The one-dimensional soft-Coulomb model of [Li–He–He]³⁺

Four electrons on a continuous line repel by w(r) = 1/√(r² + 1), in atomic units. Fixed nuclei of charges 3, 2 and 2 at x = −1.5, 0 and 1.5 attract each with v(x) = −3/√((x + 1.5)² + 1) − 2/√(x² + 1) − 2/√((x − 1.5)² + 1). E is the lowest singlet, and E′ the lowest triplet. Nuclear repulsion is not included.

Bounds, including those on v and orbital energies, are rounded outwards (lower ones down, upper ones up). Gaps come from the printed numbers.

Cutting the line at ±9 with Neumann conditions can only lower E, and v ≥ −0.807 outside. With one, two, three or four electrons out there, their repulsion dropped and the rest bounded as below, the energy is at least −10.969 − 0.807 = −11.776, −8.268 − 2 × 0.807 = −9.882, −4.496 − 3 × 0.807 = −6.917 or −4 × 0.807 = −3.228. So a lower bound for |x| < 9 holds on the whole line, up to −11.776.

At the nuclei, v(−1.5) = −3 − 2/√3.25 − 2/√10 = −4.742, v(0) = −3/√3.25 − 2 − 2/√3.25 = −4.774 and v(1.5) = −3/√10 − 2/√3.25 − 2 = −4.058. Inside the cuts, orbitals 1 to 4 have energies of at least −4.496, −3.786, −3.042, −2.343. Dropping w gives E ≥ −2 × 4.496 − 2 × 3.786 = −16.564.

A preliminary trial state gives E ≤ −13.09. Bazley's inequality w ≥ P[P(w + c)⁻¹P]⁻¹P − c holds for any projection P and shift c > 0. If P keeps the orbital products with energy under the cutoff −13.09 + 6c, all others stay at or above −13.09, and a finite matrix gives the bound. Projected singly, the pairs in the orbitals (1,1,2,2), even or odd under exchange, would trade means for harmonic means:
pair | number | ⟨w⟩ | 1/⟨1/(w + 0.02)⟩ − 0.02
(1,1) even | 1 | 0.751 | 0.688
(1,2) odd | 3 | 0.628 − 0.121 ≈ 0.507 | 0.461
(1,2) even | 1 | 0.628 + 0.121 ≈ 0.749 | 0.681
(2,2) even | 1 | 0.614 | 0.499
First order is about −16.564 + 0.751 + 3 × 0.507 + 0.749 + 0.614 ≈ −12.929. The cutoff −12.97 keeps 30 singlets and gives −13.115. The best trial state's main configurations in the first eight orbitals have these uncertified weights.
orbitals | energy | in that matrix's lowest state | in the best trial state
(1,1,2,2) | −2 × 4.496 − 2 × 3.786 = −16.564 | 0.8865 | 0.8809
(1,1,2,4) | −2 × 4.496 − 3.786 − 2.343 = −15.121 | 0.0496 | 0.0524
(1,2,2,3) | −4.496 − 2 × 3.786 − 3.042 = −15.110 | 0.0446 | 0.0455
(1,1,2,3) | −2 × 4.496 − 3.786 − 3.042 = −15.820 | 0.0131 | 0.0133
(1,1,3,3) | −2 × 4.496 − 2 × 3.042 = −15.076 | 0.0054 | 0.0059
(1,2,2,4) | −4.496 − 2 × 3.786 − 2.343 = −14.411 | 0.0003 | 0.0004
(1,2,3,3) | −4.496 − 3.786 − 2 × 3.042 = −14.366 | 0.0002 | 0.0003
all others | – | 0.0003 | 0.0013

Rayleigh–Ritz with walls at ±9 gives upper bounds, and gaps are relative to w's effect, 3.47.
c | cutoff | Neumann states | lower | upper | gap | time
0.02 | −12.97 | 30 | −13.115 | −13.090 | 0.72% | 90 ms
0.2 | −11.89 | 75 | −13.1010 | −13.0923 | 0.25% | 0.13 s
0.5 | −10.09 | 263 | −13.0957 | −13.0932 | 0.072% | 0.25 s
1 | −7.09 | 1270 | −13.09397 | −13.09351 | 0.013% | 1.6 s
So −13.09397 ≤ E ≤ −13.09351. Removing electrons in turn (the least spin is lowest, by Lieb–Mattis) leaves [Li–He–He]⁴⁺ in [−10.96852, −10.96827], costing 2.12499 to 2.12570, then [Li–He–He]⁵⁺ in [−8.26741, −8.26740], costing 2.70086 to 2.70112, then [Li–He–He]⁶⁺ in [−4.49564, −4.49563], costing 3.77176 to 3.77178.

The same method encloses the other state.
state | bound without w (inside the cuts) | main orbitals and weight | lower | upper | minus E
lowest triplet | −15.820 | (1,1,2,3), 89% | −12.5770 | −12.5756 | [0.51651, 0.51837]

Moving the three nuclei gives:
spacings | nuclear repulsion | that plus E | E′ − E
0.5, 0.5 | 10w(0.5) + 6w(1) = 13.1869 | [−2.18844, −2.18744] | [0.70665, 0.71005]
1, 1 | 10w(1) + 6w(2) = 9.7543 | [−4.5442, −4.5425] | [0.6514, 0.6551]
1.5, 1.5 | 10w(1.5) + 6w(3) = 7.444369 | [−5.64961, −5.64914] | [0.51651, 0.51837]
2, 2 | 10w(2) + 6w(4) = 5.9273 | [−6.0783, −6.0764] | [0.3577, 0.3618]
3, 3 | 10w(3) + 6w(6) = 4.1487 | [−6.2625, −6.2588] | [0.1083, 0.1159]
The total falls at each step outwards.